Sharing the kinetic energy among the terms of the potential −0.5/r^(3/2) + 0.25r^(3/2) + r⁴

In the continuum in three dimensions, H = −∇² + V(r) (ħ = 1, mass ½), with V(r) = −0.5/r^(3/2) + 0.25r^(3/2) + r⁴. Bound the lowest level E for ℓ = 0, ℓ = 1 and ℓ = 3 by splitting H into three one-term problems. Errors, in brackets, are relative to the kinetic energy.

Bounds are rounded outwards (lower ones down, upper ones up), and the scaled levels ε are rounded down. Errors come from the printed numbers.

Give each term a share x of T = −∇². The lowest level of a sum is at least the sum of the lowest levels, which by scaling are 0.0625ε/x³ for −0.5/r^(3/2), 0.25^(4/7) x^(3/7) ε for 0.25r^(3/2) and x^(2/3) ε for r⁴. Each ε is the level for coefficients of unit size. It depends on λ, where the centrifugal term is (λ² − ¼)/r². Validated node counts bound ε from below. The best shares make ⟨T⟩ equal in the pieces' own ground states. Next, λ²/r² can have its own shares y, so that a piece's kinetic part is proportional to x(−d²/dr² − 1/(4r²)) + yλ²/r², and its own λ is λ√(y/x). The best y make the pieces agree on ⟨1/r²⟩ too. Moments are uncertified, as is a piece's slack, which is its energy in the true state minus its lowest level. Errors are measured from the middle of the true level's interval.

For ℓ = 0, λ = 0.5, and the true level has 2.9237 < E < 2.9238, ⟨T⟩ ≈ 3.00 and ⟨1/r²⟩ ≈ 4.57. With ε = −0.29863, 2.70809 and 3.79967, equal shares give −0.504 + 0.766 + 1.827, or E ≥ 2.08 (28%), and ⟨T⟩ ≈ 4.54, 0.985 and 3.65. Shares 0.369, 0.0466 and 0.5844 give −0.371 + 0.330 + 2.656, or E ≥ 2.61 (10%), with ⟨T⟩ ≈ 3.02, 3.03 and 3.03, and ⟨1/r²⟩ ≈ 7.28, 4.19 and 3.66. With both kinds of share:
term | x | y | own λ | ε | level | ⟨1/r²⟩ | share of slack
−0.5/r^(3/2) | 0.13 | 0.6249 | 1.0962 | −0.0117338 | −0.3338 | 4.90 | 78%
0.25r^(3/2) | 0.055 | 0.0341 | 0.39370 | 2.53668 | 0.3314 | 4.89 | 2%
r⁴ | 0.815 | 0.341 | 0.32342 | 3.26864 | 2.8519 | 4.89 | 20%
This sums to E ≥ 2.849 (2.5%), so y removes 76% of the error. The radial function exp(−½(r/b)²) has ⟨H⟩ ≈ 1.5/b² − 0.691367/b^(3/2) + 0.319614b^(3/2) + 3.75b⁴. At b = 0.713 that is 2.9506 − 1.1484 + 0.1924 + 0.9691, so E ≤ 2.964 (1.3%). The radial function exp(−½(r/b)^1.9) has ⟨H⟩ ≈ 1.371388/b² − 0.659847/b^(3/2) + 0.341386b^(3/2) + 4.59393b⁴. At b = 0.679 that is 2.9745 − 1.1793 + 0.1910 + 0.9765, so E ≤ 2.963 (1.3%).

For ℓ = 1, λ = 1.5, and the true level has 6.85499 < E < 6.85500, ⟨T⟩ ≈ 4.97 and ⟨1/r²⟩ ≈ 1.28. With ε = −0.00265371, 4.25082 and 7.10844, equal shares give −0.004 + 1.202 + 3.417, or E ≥ 4.61 (45%), and ⟨T⟩ ≈ 0.0403, 1.55 and 6.83. Shares 0.0999, 0.0429 and 0.8572 give −0.166 + 0.499 + 6.414, or E ≥ 6.74 (2.3%), with ⟨T⟩ ≈ 5.00, 4.99 and 4.99, and ⟨1/r²⟩ ≈ 1.81, 1.36 and 1.24. With both kinds of share:
term | x | y | own λ | ε | level | ⟨1/r²⟩
−0.5/r^(3/2) | 0.014 | 0.138 | 4.7094 | −0.00000627921 | −0.14302 | 1.29
0.25r^(3/2) | 0.036 | 0.0485 | 1.7410 | 4.60801 | 0.50206 | 1.28
r⁴ | 0.95 | 0.8135 | 1.3881 | 6.71506 | 6.48932 | 1.28
This sums to E ≥ 6.8483 (0.13%), so y removes 94% of the error. The radial function r exp(−½(r/b)^2.3) has ⟨H⟩ ≈ 3.281106/b² − 0.4082559/b^(3/2) + 0.394371b^(3/2) + 4.95635b⁴. At b = 0.813 that is 4.96408 − 0.55692 + 0.28910 + 2.16533, so E ≤ 6.8616 (0.13%).

For ℓ = 3, λ = 3.5, and the true level has 15.00306 < E < 15.00307, ⟨T⟩ ≈ 10.1 and ⟨1/r²⟩ ≈ 0.620. With ε = −0.000032362, 7.10007 and 14.9234, equal shares give −0.00005 + 2.01 + 7.17, or E ≥ 9.1 (58%), and ⟨T⟩ ≈ 0.000491, 2.58 and 14.3. Shares 0.0278, 0.0304 and 0.9418 give −0.09414 + 0.71950 + 14.33861, or E ≥ 14.963 (0.40%), with ⟨T⟩ ≈ 10.2, 10.1 and 10.1, and ⟨1/r²⟩ ≈ 0.754, 0.653 and 0.617. With both kinds of share:
term | x | y | own λ | ε | level | ⟨1/r²⟩
−0.5/r^(3/2) | 0.003 | 0.0327 | 11.555 | −0.0000000369935 | −0.08563 | 0.622
0.25r^(3/2) | 0.022 | 0.0336 | 4.3254 | 8.21761 | 0.72497 | 0.620
r⁴ | 0.975 | 0.9337 | 3.4251 | 14.6068 | 14.36233 | 0.620
This sums to E ≥ 15.0016 (0.015%), so y removes 96% of the error. The radial function r³ exp(−½(r/b)^2.4) has ⟨H⟩ ≈ 6.8974/b² − 0.254506/b^(3/2) + 0.553763b^(3/2) + 10.35466b⁴. At b = 0.825 that is 10.13392 − 0.33964 + 0.41496 + 4.79680, so E ≤ 15.0061 (0.030%).